Matching powers in a factorization for a five-term power-law potential in three dimensions

(a) A particle in three dimensions has H = −∇² + V with V = r⁴ − 3r³ − 15r²/4 + 23r/4 + 6/r (ħ²/2m = 1). E₀ is its lowest energy. Choose the factorization so as to cancel as much of V as possible. Does it give E₀ exactly?
(b) As in (a), with V = 9r⁴/4 − 9r³/2 − 27r²/4 + 15r/4 + 6/r.
(c) As in (a), with V = 9r⁴ − 9r³ − 63r²/4 − 9r/4 + 6/r.

Bounds are rounded outwards (lower ones down, upper ones up). Gaps and percentages come from the rounded numbers as printed.

(a) The ground state has no node, so work among radial states. Here ∇²ψ = ψ″ + 2ψ′/r, with weight r².

For real W(r), integrating ‖ψ′ + Wψ‖² by parts gives H = A†A + U, with A = d/dr + W and U = V + div W − W², where div W = W′ + 2W/r (it is enough to treat ψ that vanish near r = 0). As A†A ≥ 0, E₀ ≥ inf U, and a number lies under U if the difference can be written with no negative term. Take W = ar² + br + k, and cancel the coefficients in U of
  r⁴: 1 − a² = 0, take a = 1
  r³: −2ab − 3 = −2b − 3 = 0, so b = −3/2
  r²: −2ak − b² − 15/4 = −2k − 6 = 0, so k = −3

With W = r² − 3r/2 − 3,
  div W = 4r − 9/2 − 6/r and W² = r⁴ − 3r³ − 15r²/4 + 9r + 9
  U = 3r/4 − 27/2
  U + 27/2 = 3r/4 ≥ 0
so E₀ ≥ −27/2 = −13.5, though not with equality, as U isn't constant.

It pays to cancel less. For W = r² − 5r/2,
  div W = 4r − 15/2 and W² = r⁴ − 5r³ + 25r²/4
  U = 2r³ − 10r² + 39r/4 − 15/2 + 6/r
  r(U + 377/30) = 2r⁴ − 10r³ + 39r²/4 + 76r/15 + 6 = 2(r² − 5r/2 − 5/6)² + (7/12)(r − 14/5)² + 17/450 ≥ 0
so E₀ ≥ −377/30 > −12.57.

Upper bound. The mean energy of any trial state is at least E₀. Take ψ = φ = r³⁰ e^(−12r), so that ψ′/φ = 30/r − 12. Averaging over the normalized φ², ⟨rⁿ⁺¹⟩/⟨rⁿ⟩ = (n + 63)/24, so ⟨1/r²⟩ = 288/1891, ⟨1/r⟩ = 12/31, ⟨r⟩ = 21/8, ⟨r²⟩ = 7, ⟨r³⟩ = 455/24 and ⟨r⁴⟩ = 5005/96. Then
  kinetic = ⟨144 − 720/r + 900/r²⟩ = 144 − 8640/31 + 259200/1891 = 144/61
  potential = ⟨r⁴ − 3r³ − 15r²/4 + 23r/4 + 6/r⟩ = 5005/96 − 455/8 − 105/4 + 483/32 + 72/31 = −20197/1488
and E₀ ≤ 144/61 − 20197/1488 < −11.21.

So −12.57 ≤ E₀ ≤ −11.21, a gap of 33% of the zero-point energy (4.09). Numerically (uncertified) E₀ ≈ −11.482. On the same scale the lower bounds −13.50 and −12.57 miss it by 49% and 27%, and the upper by 6.7%.

(b) Take W = ar² + br + k, and cancel the coefficients in U of
  r⁴: 9/4 − a² = 0, take a = 3/2
  r³: −2ab − 9/2 = −3b − 9/2 = 0, so b = −3/2
  r²: −2ak − b² − 27/4 = −3k − 9 = 0, so k = −3

With W = 3r²/2 − 3r/2 − 3,
  div W = 6r − 9/2 − 6/r and W² = 9r⁴/4 − 9r³/2 − 27r²/4 + 9r + 9
  U = 3r/4 − 27/2
  U + 27/2 = 3r/4 ≥ 0
so E₀ ≥ −27/2 = −13.5, though not with equality, as U isn't constant.

It pays to cancel less. For W = 3r²/2 − 77r/50 − 71/25,
  div W = 6r − 231/50 − 142/(25r) and W² = 9r⁴/4 − 231r³/50 − 15371r²/2500 + 5467r/625 + 5041/625
  U = 3r³/25 − 376r²/625 + 2507r/2500 − 15857/1250 + 8/(25r)
  r(U + 599/50) = 3r⁴/25 − 376r³/625 + 2507r²/2500 − 441r/625 + 8/25 = (3/25)(r² − 188r/75 + 2/3)² + (16649/187500)(r − 28550/16649)² + 2313/416225 ≥ 0
so E₀ ≥ −599/50 = −11.98.

Upper bound. Take ψ = φ = r²⁰ e^(−21r/2), so that ψ′/φ = 20/r − 21/2. Averaging over the normalized φ², ⟨rⁿ⁺¹⟩/⟨rⁿ⟩ = (n + 43)/21, so ⟨1/r²⟩ = 21/82, ⟨1/r⟩ = 1/2, ⟨r⟩ = 43/21, ⟨r²⟩ = 1892/441, ⟨r³⟩ = 9460/1029 and ⟨r⁴⟩ = 435160/21609. Then
  kinetic = ⟨441/4 − 420/r + 400/r²⟩ = 441/4 − 210 + 4200/41 = 441/164
  potential = ⟨9r⁴/4 − 9r³/2 − 27r²/4 + 15r/4 + 6/r⟩ = 108790/2401 − 14190/343 − 1419/49 + 215/28 + 3 = −137727/9604
and E₀ ≤ 441/164 − 137727/9604 < −11.65.

So −11.98 ≤ E₀ ≤ −11.65, a gap of 6.5% of the zero-point energy (5.05). Numerically (uncertified) E₀ ≈ −11.950. On the same scale the lower bounds −13.50 and −11.98 miss it by 31% and 0.59%, and the upper by 5.9%.

(c) Take W = ar² + br + k, and cancel the coefficients in U of
  r⁴: 9 − a² = 0, take a = 3
  r³: −2ab − 9 = −6b − 9 = 0, so b = −3/2
  r²: −2ak − b² − 63/4 = −6k − 18 = 0, so k = −3

With W = 3r² − 3r/2 − 3,
  div W = 12r − 9/2 − 6/r and W² = 9r⁴ − 9r³ − 63r²/4 + 9r + 9
  U = 3r/4 − 27/2
  U + 27/2 = 3r/4 ≥ 0
so E₀ ≥ −27/2 = −13.5, though not with equality, as U isn't constant.

It pays to cancel less. For W = 3r² − 23r/15 − 29/10,
  div W = 12r − 23/5 − 29/(5r) and W² = 9r⁴ − 46r³/5 − 3386r²/225 + 667r/75 + 841/100
  U = r³/5 − 631r²/900 + 257r/300 − 1301/100 + 1/(5r)
  r(U + 2501/200) = r⁴/5 − 631r³/900 + 257r²/300 − 101r/200 + 1/5 = (r − 3/2)²[(1/5)(r − 2/3)² + 217r/1350] + 13r³/2700 ≥ 0
so E₀ ≥ −2501/200 = −12.505.

Upper bound. Take ψ = φ = r¹⁵ e^(−12r), so that ψ′/φ = 15/r − 12. Averaging over the normalized φ², ⟨rⁿ⁺¹⟩/⟨rⁿ⟩ = (n + 33)/24, so ⟨1/r²⟩ = 18/31, ⟨1/r⟩ = 3/4, ⟨r⟩ = 11/8, ⟨r²⟩ = 187/96, ⟨r³⟩ = 6545/2304 and ⟨r⁴⟩ = 6545/1536. Then
  kinetic = ⟨144 − 360/r + 225/r²⟩ = 144 − 270 + 4050/31 = 144/31
  potential = ⟨9r⁴ − 9r³ − 63r²/4 − 9r/4 + 6/r⟩ = 19635/512 − 6545/256 − 3927/128 − 99/32 + 9/2 = −8443/512
and E₀ ≤ 144/31 − 8443/512 < −11.845.

So −12.505 ≤ E₀ ≤ −11.845, a gap of 8.9% of the zero-point energy (7.43). Numerically (uncertified) E₀ ≈ −12.4775. On the same scale the lower bounds −13.500 and −12.505 miss it by 14% and 0.37%, and the upper by 8.5%.